Sums of squares for the gap of a 6-state chain with a matrix-product ground state

On an infinite chain with the states |0⟩, |1⟩, |2⟩, |3⟩, |4⟩, |5⟩, Ω has amplitudes ⋯A(s₁)A(s₂)⋯, where
A(0) = [[0,0,0], [2,0,0], [0,2,0]]
A(1) = [[2,0,0], [0,−2,0], [0,0,2]]
A(2) = [[0,1,0], [0,0,1], [0,0,0]]
A(3) = [[1,0,0], [0,1,0], [0,0,2]]
A(4) = [[0,0,1], [0,0,0], [0,0,0]]
A(5) = [[0,0,0], [0,0,0], [1,0,0]]
In H = Σhᵢ, each h = P₁ + 2P₂ + P₃ + 3P₄ + 2P₅ + 3P₆ acts on 2 adjacent sites. The P's project on the spans of these vectors:
P₁: |05⟩; |24⟩; |42⟩; |44⟩; |50⟩; |55⟩
P₂: |15⟩ − |35⟩; |15⟩ − |51⟩; |00⟩ − |35⟩ − |51⟩; |15⟩ − 2|53⟩
P₃: |01⟩ + |10⟩; |03⟩ − |30⟩ + 2|52⟩; 2|03⟩ − 2|25⟩ − |30⟩; |01⟩ − 3|03⟩ − 2|25⟩ + 2|30⟩ + 2|52⟩
P₄: |13⟩ − |31⟩; 2|02⟩ + |13⟩ − 2|33⟩; |02⟩ − |20⟩ + 2|45⟩ − 2|54⟩; |02⟩ − |11⟩ + |20⟩ + 2|45⟩ + 2|54⟩; |02⟩ − |11⟩ + |13⟩ + 2|20⟩ − 2|45⟩ − 2|54⟩
P₅: |12⟩ + |21⟩; |04⟩ + |12⟩ − |40⟩; |04⟩ − 2|32⟩ + |40⟩; |04⟩ − 2|23⟩ + 2|32⟩
P₆: |14⟩ − |41⟩; |14⟩ − |43⟩; |22⟩ − |34⟩; |14⟩ − |22⟩ − |34⟩
Bound the bulk gap Δ.

All bounds are rounded outwards (lower ones down, upper ones up). The percentage width comes from the printed bounds, as does the percentage after “at least”, which is rounded down.

The entries of A(s₁)A(s₂) give the 2-site states that occur in Ω:
(1,1): 4|11⟩ + 2|13⟩ + 2|20⟩ + 2|31⟩ + |33⟩ + |45⟩
(1,2): 2|12⟩ − 2|21⟩ + |23⟩ + |32⟩ + 2|40⟩
(1,3): 2|14⟩ + |22⟩ + |34⟩ + 2|41⟩ + 2|43⟩
(2,1): 4|01⟩ + 2|03⟩ − 4|10⟩ + |25⟩ + 2|30⟩
(2,2): 2|02⟩ + 4|11⟩ − 2|13⟩ + 2|20⟩ − 2|31⟩ + |33⟩
(2,3): 2|04⟩ − 2|12⟩ + 2|21⟩ + 2|23⟩ + |32⟩
(3,1): 4|00⟩ + 2|15⟩ + 2|35⟩ + 2|51⟩ + |53⟩
(3,2): −4|01⟩ + 2|03⟩ + 4|10⟩ + 4|30⟩ + |52⟩
(3,3): 2|02⟩ + 4|11⟩ + 4|13⟩ + 4|31⟩ + 4|33⟩ + |54⟩
They span 9 of 36 dimensions. Products of length 2 span all 3×3 matrices and 3 sites have exactly 9 zero-energy states. So on any longer stretch those differ only by their end indices, and Ω is the infinite chain's only one.

The transfer map E(X) = ΣA(s)XA(s)ᵀ is [[5,1,1], [4,5,1], [1,4,8]] on X₁₁,X₂₂,X₃₃, [[−3,1], [4,−2]] on X₁₂,X₂₃ (likewise transposed) and 6 on X₁₃ (likewise transposed). From (x − 4)²(x − 6)²(x − 10)(x² + 5x + 2)² = 0 its top eigenvalue is λ = 10, with left eigenvector L = diag(1, 1, 1) and right R = diag(2, 3, 7). The next in modulus is 6, so the correlation length is 1.96.

One site has density matrix [[20,0,0,0,0,0], [0,48,0,26,0,0], [0,0,10,0,0,0], [0,26,0,33,0,0], [0,0,0,0,7,0], [0,0,0,0,0,2]]/120. A single mode Σₓe^(ikx)(Oₓ − ⟨O⟩)Ω is orthogonal to Ω, so Δ is at most its energy f/S, where f and S are the Fourier sums over all x of ⟨O₀†HOₓ⟩ and of the connected Cₓ = ⟨O₀†Oₓ⟩. The 9 best distinct bounds from the |s⟩⟨t| (all of these have ⟨O⟩ = 0), with k the best multiple of π/2 or π/3 for each O:
O | C₀, C₁, C₂ | f | k | S | Δ ≤
|0⟩⟨1| | 2/5, −1/15, 23/750 | 0.581 − 0.0811 cos k | π | 42/65 | 1.03
|0⟩⟨2| | 1/12, 1/100, 3/500 | 0.12375 − 0.023491 cos k | 0 | 2/15 | 0.752
|0⟩⟨3| | 11/40, 2/75, 1/3000 | 0.365 + 0.0943 cos k | π | 9/40 | 1.21
|0⟩⟨4| | 7/120, 0, 0 | 0.07604 + 0.01595 cos k | π | 7/120 | 1.04
|1⟩⟨2| | 1/12, −1/30, 7/500 | 0.156 − 0.0741 cos k | π | 157/780 | 1.15
|1⟩⟨4| | 7/120, 7/300, 7/500 | 0.1111 + 0.001692 cos k | 0 | 7/40 | 0.645
|1⟩⟨5| | 1/60, 1/150, 1/250 | 0.0443 + (47/97245) cos k | 0 | 1/20 | 0.896
|3⟩⟨4| | 7/120, 7/600, 7/1000 | 0.1378 − 0.04613 cos k | 0 | 7/60 | 0.786
|4⟩⟨3| | 11/40, 7/600, 7/1000 | 0.890 − 0.493 cos k | 0 | 1/3 | 1.20
Optimizing a plane wave of one tensor B that replaces the A's on 1, 2 sites (45, 270 parameters, 0.2 s) gives Δ ≤ 0.131, 0.116 at k = 0.

Lower bounds. Let εₘ be the least nonzero level of m consecutive terms with open ends. Terms more than 1 apart commute, so their products are ≥ 0, and ‖h‖ ≤ 3. Squaring the block and adding its translates, as Knabe did, then gives Δ ≥ (mεₘ − 3)/(m − 1), which no length below makes positive. More flexibly, a semidefinite program makes Σᵢⱼhᵢhⱼ/(m − |i − j|) − γΣhᵢ/m + Y⊗1 − 1⊗Y ≥ 0 on the block, where Y acts on the excited states of m − 1 terms, within each class of strings that they connect. Over all translates Y cancels and only distant products are missing, so H² ≥ γH and Δ ≥ γ.
m | largest matrix | εₘ ≥ | unknowns in Y | γ | seconds
2 | 38 | 0.3095 | 61 | fails (≈ −0.67) | 0.1
3 | 196 | 0.2087 | 2678 | 0.0529 | 14

What mattered at m = 3. Each version of that inequality is limited by a worst block state (uncertified), whose products at distance 0, 1, … add up to about the best γ, in units of its energy. With Y = 0 it has 24, 51, 25% of its energy on successive terms, whereas Y forces equal shares.
version | % of its energy in the leading parts of h | products by distance | γ
Y = 0 | P₄: 43, P₅: 21, P₃: 13, P₂: 11, the rest: 12 | 2.407, −3.027, 0.122 | none
no products beyond distance 1 | P₂: 39, P₃: 23, P₄: 22, P₁: 9, the rest: 7 | 1.920, −2.171 | none
full | P₃: 40, P₂: 32, P₄: 16, P₁: 8, the rest: 4 | 1.6924, −1.7307, 0.0912 | 0.0529
The best trial state puts 9, 33, 44, 13, 1, <1% of its energy in P₁, P₂, P₃, P₄, P₅, P₆.

So 0.0529 ≤ Δ ≤ 0.116, a width of 54% of the upper bound. The level ε₃ exceeds Δ by at least 79%. A ring of 5 sites has gap 0.159 (uncertified), but these bounds are for the infinite chain.